The first gap of a non-separable three-dimensional optical lattice, without searching the zone

An atom in the infinite continuum has H = −(∂x² + 0.75∂y² + 2∂z²) + V, of period 2π in each coordinate, with

V = −2.5 C₁ − 1.5 C₂ − 3 C₃ − 2 C₄ + 2.5 C₅ + C₆
C₁ = cos x
C₂ = cos y
C₃ = cos z
C₄ = cos x cos 2y
C₅ = cos x cos 2z
C₆ = cos 2y cos z

All quantities are dimensionless, and Eₙ(k) is the nth Bloch level. Bound Δ = min E₂(k) − max E₁(k).

Bounds are rounded outwards (lower ones down, upper ones up). Percentages and bounds on Δ come from the printed numbers.

First compare with separable potentials. For factors in [−1, 1], a product falls short of 1 by at most the sum of their shortfalls, and is at most the mean of their squares. Both bounds are exact at the origin:

−1 + cos x + cos 2y ≤ C₄ ≤ 1/2 + (1/4) cos 2x + (1/4) cos 4y
−1 + cos x + cos 2z ≤ C₅ ≤ 1/2 + (1/4) cos 2x + (1/4) cos 4z
−1 + cos 2y + cos z ≤ C₆ ≤ 1/2 + (1/4) cos 4y + (1/4) cos 2z
V ≥ V₋ = −4.5 − 0.5 cos 2x − 1.5 cos y + cos 2y − 0.5 cos 4y − 2 cos z + 2.5 cos 2z
V ≤ V₊ = 3.75 − 4.5 cos x + 0.625 cos 2x − 1.5 cos y − 2 cos 2y + 0.25 cos 4y − 3 cos z + 0.25 cos 2z + 0.625 cos 4z

Their bands are sums of one-dimensional bands, whose edges are periodic or antiperiodic levels. Leaving out the constants:

axis | V₋: band 1 starts above | V₋: band 2 starts above | V₊: band 1 ends below
x | −0.032 | 0.208 | −2.783
y | −0.641 | −0.028 | −1.758
z | −0.753 | 0.245 | −1.332

So E₁ ≤ 3.75 − 2.783 − 1.758 − 1.332 = −2.123 and, exciting along x, E₂ ≥ −4.5 + 0.208 − 0.641 − 0.753 = −5.686. These bounds overlap, so they don't decide whether there is a gap.

Next put walls at x, y, z = ±π. Every Bloch state is allowed by free (Neumann) walls, and every state within hard (Dirichlet) walls obeys any Bloch condition. So at all k, E₂ is at least the second free level N₂, and E₁ at most the first hard level D₁. The box's states separate by parity. Term by term V ≥ −(2.5×1 + 1.5×1 + 3×1 + 2×1 + 2.5×1 + 1×1) = −12.5, and subdividing the cell proves V ≥ v = −8.71.

The factor cosⁿ(x/2) vanishes on the walls, and has ⟨−∂x²⟩ = n²/(8n − 4) and ⟨cos hx⟩ = n!²/[(n − h)!(n + h)!]. The product with n = 4, 6 and 1 has kinetic energy 4/7 + 27/44 + 1/2, and ⟨C₁⟩ = 4/5, ⟨C₂⟩ = 6/7, ⟨C₃⟩ = 1/2, ⟨C₄⟩ = 3/7, ⟨C₅⟩ = 0 and ⟨C₆⟩ = 15/56. So D₁ ≤ −3.689.

N₂ is the least of the second all-even free level and the other parities' lowest ones.

In large bases of sines and cosines, Ritz's method and a Schur complement, with V ≥ −8.71 on the omitted functions, give:

walls | first function | its energy | lowest level | second level
free | 1 | 0 | [−3.915, −3.914] | [−1.555, −1.554]
free | sin(z/2) | 2 | [−2.57598, −2.57595] | –
free | sin(y/2) | 0.9375 | [−1.979, −1.978] | –
free | sin(x/2) | 1.5 | [−1.761, −1.760] | –
free | sin(y/2) sin(z/2) | 2.9375 | [−0.288, −0.287] | –
free | sin(x/2) sin(z/2) | 3.5 | [0.170, 0.171] | –
free | sin(x/2) sin(y/2) | 2.4375 | [−0.895, −0.894] | –
free | sin(x/2) sin(y/2) sin(z/2) | 4.4375 | [1.957, 1.958] | –
hard | cos(x/2) cos(y/2) cos(z/2) | −2.5625 | [−3.83726, −3.83720] | –

So N₂ ≥ −2.57598, from the sin(z/2) level, D₁ ≤ −3.83720, and Δ ≥ 1.26122. Conversely, E₂ ≤ −2.57595 at k = (0, 0, 1/2) and E₁ ≥ −3.83726 at (1/2, 1/2, 1/2), so Δ ≤ 1.26131. Reflected in the walls, a box's states are Bloch states, and here the walls lose nothing within the precision. Smaller bases, with at least one function for each level, fall short of that upper bound on Δ as follows.

kinetic energy up to | free functions | N₂ ≥ | D₁ ≤ | Δ ≥ | relative shortfall | time
1 | 11 | −8.13 | −2.56 | −5.57 | 542% | 79 ms
2.5 | 28 | −6.75 | −2.94 | −3.81 | 402% | 0.2 s
5 | 65 | −5.10 | −3.58 | −1.52 | 221% | 89 ms
10 | 159 | −2.68 | −3.74 | 1.06 | 16% | 0.1 s
20 | 398 | −2.5801 | −3.8342 | 1.2541 | 0.57% | 0.2 s
40 | 1047 | −2.57599 | −3.83708 | 1.26109 | 0.017% | 0.5 s

Moving one pair of walls to 0 and 2π gives N₂ ≥ −3.913 and D₁ ≤ −1.712 for x; N₂ ≥ −3.914 and D₁ ≤ −1.911 for y; N₂ ≥ −3.841 and D₁ ≤ −2.575 for z. Each of these fails to separate the bands.